Building a superpotential for the Cornell potential for bottomonium, one function at a time

In the continuum in three dimensions, H = −0.2∇² + V(r), in GeV and GeV⁻¹, for two quarks of mass 5, with V(r) = −0.4/r + 0.2r. Bound the lowest level E with ℓ = 0 and with ℓ = 1 by factorizing H. Errors are relative to the kinetic energy.

Bounds are rounded outwards (lower ones down, upper ones up). Errors come from the printed numbers, unless stated otherwise.

For ℓ = 0 and any φ(r), let A = d/dr − 1/r + φ. On reduced radial functions H = 0.2A†A + L, where L = V + 0.2(φ′ + 2φ/r − φ²), so E ≥ inf L (Barta), as A†A ≥ 0. If the solution of Au = 0 has a finite norm and energy, it gives the upper bound ⟨L⟩. Maximizing inf L is a convex problem. Of 32 candidate terms, each step adds the one that does best and can be rounded and proved in interval arithmetic, with near ties going to the shorter formula. A few of the others, picked by rank, are compared with it, using unrounded and uncertified optima. The tables give each step's bounds, L at a few radii, and the time to round and prove the lower bound. Errors are measured from the middle of the node count's interval.

1. Alone, √(2 + r) leaves an error of 5.6%. Using a constant instead would make it 3.3 times as large, and using 1/(5 + r) instead would make it 5.5 times as large. With φ = 0.78√(2 + r), L = −0.4/r − 0.24336 + 0.07832r + 0.312√(2 + r)/r + 0.078/√(2 + r) ≥ 0.018, tightest at r ≈ 0.83. Here u = r exp(−0.52(2 + r)^(3/2)).
2. Adding e^(−0.2r) removes 99% of the error. That gain would be 99% as large with 1/(5 + r), 89% with r e^(−0.2r) and under 1% with 1/r. With φ = 0.9333√(2 + r) − 0.3175e^(−0.2r), L = −0.4/r − 0.348419556 + 0.025790222r + 0.37332√(2 + r)/r + 0.1185291√(2 + r)e^(−0.2r) + 0.09333/√(2 + r) − 0.127e^(−0.2r)/r + 0.0127e^(−0.2r) − 0.02016125e^(−0.4r) ≥ 0.03871, tightest at r ≈ 0.64 and 3.0. Here u = r exp(−0.6222(2 + r)^(3/2) − 1.5875e^(−0.2r)).
3. Adding √(5 + r) removes 96% of the error. That gain would be 98% as large with 1/(2 + r), 71% with r/√(4 + r²) and under 1% with 1/r. With φ = 1.114√(2 + r) − 0.20712e^(−0.2r) − 0.164714√(5 + r), φ′ = 0.557/√(2 + r) + 0.041424e^(−0.2r) − 0.082357/√(5 + r) and L ≥ 0.038957, tightest at r ≈ 0.60 and 1.6.

A validated node count gives 0.038968217 < E < 0.038968218, with a kinetic energy near 0.376.
step | lower | error | upper | error | L(0.1) | L(0.5) | L(0.96) | L(1.6) | L(3) | time
1 | 0.018 | 5.6% | 0.03952 | 0.15% | 0.340 | 0.032 | 0.020 | 0.043 | 0.126 | 10 ms
2 | 0.03871 | 0.069% | 0.038968269 | 0.000014% | 0.04507 | 0.03878 | 0.03883 | 0.03900 | 0.03873 | 30 ms
3 | 0.038957 | 0.0030% | 0.0389682212 | 9.8×10⁻⁷% | 0.039029 | 0.038959 | 0.038962 | 0.038958 | 0.039355 | 70 ms

Refitting without one term multiplies the final unrounded error by 200 (√(2 + r)), 57 (e^(−0.2r)) and 24 (√(5 + r)). At step 2 the dual optimum (uncertified), the lowest-energy distribution that these terms can't rule out, puts probabilities 0.84 and 0.16 at r ≈ 0.650 and 2.97. Its ⟨r⟩ ≈ 1.02 and ⟨V⟩ ≈ −0.334 compare with the true 1.04 and −0.337.

For ℓ = 1, L = V + 0.2(φ′ + 4φ/r − φ²).

1. Alone, √(0.5 + r) leaves an error of 4.0%. Using a constant instead would make it 5.4 times as large, and using 1/(5 + r) instead would make it 8.3 times as large. With φ = 0.8√(0.5 + r), L = −0.4/r − 0.064 + 0.072r + 0.64√(0.5 + r)/r + 0.08/√(0.5 + r) ≥ 0.435, tightest at r ≈ 1.8. Here u = r² exp(−8(0.5 + r)^(3/2)/15).
2. Adding r e^(−r) removes 88% of the error. That gain would be 99% as large with r/√(0.25 + r²). With φ = 0.858√(0.5 + r) − 0.29r e^(−r), L = −0.4/r − 0.0736164 + 0.0527672r + 0.6864√(0.5 + r)/r + 0.0858/√(0.5 + r) + 0.099528r√(0.5 + r)e^(−r) − 0.29e^(−r) + 0.058r e^(−r) − 0.01682r²e^(−2r) ≥ 0.4461, tightest at r ≈ 1.2 and 2.5. Here u = r² exp(−0.572(0.5 + r)^(3/2) − 0.29e^(−r) − 0.29r e^(−r)).
3. Adding a constant removes 60% of the error. That gain would be 98% as large with e^(−0.2r). With φ = 0.92√(0.5 + r) − 0.15r e^(−r) − 0.1394, L = −0.51152/r − 0.088526472 + 0.03072r + 0.736√(0.5 + r)/r + 0.0512992√(0.5 + r) + 0.092/√(0.5 + r) + 0.0552r√(0.5 + r)e^(−r) − 0.15e^(−r) + 0.021636r e^(−r) − 0.0045r²e^(−2r) ≥ 0.44702, tightest at r ≈ 0.93 and 2.3.

A validated node count gives 0.44763137 < E < 0.44763138, with a kinetic energy near 0.314.
step | lower | error | upper | error | L(0.5) | L(1.2) | L(1.8) | L(2.6) | L(4) | time
1 | 0.435 | 4.0% | 0.44802 | 0.12% | 0.532 | 0.446 | 0.435 | 0.448 | 0.501 | 10 ms
2 | 0.4461 | 0.49% | 0.447649 | 0.0056% | 0.4817 | 0.4463 | 0.4468 | 0.4462 | 0.4562 | 20 ms
3 | 0.44702 | 0.19% | 0.4476361 | 0.0015% | 0.45100 | 0.44727 | 0.44732 | 0.44723 | 0.45638 | 0.2 s

At step 2 the dual optimum (uncertified), the lowest-energy distribution that these terms can't rule out, puts probabilities 0.50 and 0.50 at r ≈ 1.22 and 2.55. Its ⟨r⟩ ≈ 1.89 and ⟨V⟩ ≈ 0.135 compare with the true 1.90 and 0.134.

These factorizations alone put the excitation energy between 0.40805 and 0.40868.